Barta's rule for the spin-1/2 XXZ model on a strip of three triangles

The bonds ⟨ij⟩ are 1–2, 1–3, 2–3, 2–4, 3–4, 3–5, 4–5. H = Σ J [SᵢˣSⱼˣ + SᵢʸSⱼʸ + Δ SᵢᶻSⱼᶻ], in the sector whose total Sᶻ is N below its maximum. Does Barta's rule, that E₀ ≥ min Hψ/ψ for positive ψ, apply to the lowest level E₀ of the sector named? Enclose that level.
  (a) N = 2; J = 16 on 2–4, 8 on 1–2, 4–5 and 4 elsewhere; Δ = 1; odd under the site swap (1 5)(2 4)
  (b) N = 2; J = 4; Δ = 2; odd under the site swap (1 5)(2 4)

Bounds are rounded outwards (lower ones down, upper ones up). Percentages come from the rounded numbers as printed.

(a) The amplitudes (with their weights) are ψ₁ on ↓↓↑↑↑ (2), ψ₂ on ↓↑↓↑↑ (2), ψ₃ on ↓↑↑↓↑ (2), ψ₄ on ↑↓↓↑↑ (2). Configurations unrelated to these vanish in this sector. The weight w counts the configurations that share an amplitude, up to a sign. H is symmetric for the squared norm Σ wψ², and ⟨H⟩ = Σ wψ(Hψ)/Σ wψ². Now
  (Hψ)₁ = 2ψ₂ + 8ψ₃ + 2ψ₄
  (Hψ)₂ = 2ψ₁ + 2ψ₂ + 2ψ₃ + 4ψ₄
  (Hψ)₃ = 8ψ₁ + 2ψ₂ − 8ψ₃ − 2ψ₄
  (Hψ)₄ = 2ψ₁ + 4ψ₂ − 2ψ₃ − 14ψ₄
The rule needs every off-diagonal element of H to be negative or zero. Around ψ₂ → ψ₁ → ψ₃ → ψ₂ the elements are 2, 8, 2. An odd number are positive, and changing the signs of amplitudes keeps the elements' product. So they cannot all be made negative, and the rule does not apply.

For an upper bound, ψ = (−3, −2, 5, 8) has Hψ = (52, 32, −84, −136) and ⟨H⟩ = (−312 − 128 − 840 − 2176)/(18 + 8 + 50 + 128) = −288/17 ≤ −16.9411. Yet (3, 3, 1, 1) goes to (16, 18, 20, 2), from which the rule would give the false E₀ ≥ 2.

Making every off-diagonal element negative can only lower E₀, as replacing ψ by |ψ| shows, and then the rule holds. That matrix maps (6, 4, 9, 12) to (−104, −70, −152, −214), so E₀ ≥ −107/6 ≥ −17.8334. Completing squares keeps the signs:
  ⟨ψ|H + 17|ψ⟩ = (2/3)(2ψ₁ + 4ψ₂ − 2ψ₃ + 3ψ₄)² + (2/69)(28ψ₁ + 14ψ₂ + 23ψ₃)² + (2/2277)(99ψ₁ − 146ψ₂)² + (290/99)ψ₂² ≥ 0,
so E₀ ≥ −17.

Hence −17 ≤ E₀ ≤ −16.9411, a gap of 0.66% of the trial energy's depth below the best unsymmetrized configuration (at −8). Numerically (uncertified) E₀ ≈ −16.9443, so the lower bound has 95% of the slack.

(b) Now
  (Hψ)₁ = 2ψ₁ + 2ψ₂ + 2ψ₃ + 2ψ₄
  (Hψ)₂ = 2ψ₁ − 2ψ₂ + 2ψ₃ + 2ψ₄
  (Hψ)₃ = 2ψ₁ + 2ψ₂ − 6ψ₃ − 2ψ₄
  (Hψ)₄ = 2ψ₁ + 2ψ₂ − 2ψ₃ − 8ψ₄
Around ψ₂ → ψ₁ → ψ₃ → ψ₂ the elements are 2, 2, 2, so again the rule does not apply.

For an upper bound, ψ = (−2, −3, 6, 9) has Hψ = (20, 32, −64, −94) and ⟨H⟩ = (−80 − 192 − 768 − 1692)/(8 + 18 + 72 + 162) = −683/65 ≤ −10.5076. Yet (3, 3, 1, 1) goes to (16, 4, 4, 2), from which the rule would give the false E₀ ≥ 4/3.

With its off-diagonal elements made negative, H maps (4, 5, 8, 11) to (−40, −56, −88, −122), so E₀ ≥ −56/5 = −11.2. Better,
  ⟨ψ|H + 32/3|ψ⟩ = (1/3)(3ψ₁ + 3ψ₂ − 3ψ₃ + 4ψ₄)² + (1/57)(21ψ₁ + 21ψ₂ + 19ψ₃)² + (64/741)(13ψ₁ − 6ψ₂)² + (136/39)ψ₂² ≥ 0,
so E₀ ≥ −32/3.

Hence −10.6667 ≤ E₀ ≤ −10.5076, a gap of 3.5% of the trial energy's depth below the best unsymmetrized configuration (at −6). Numerically E₀ ≈ −10.5103, so the lower bound has 98% of the slack.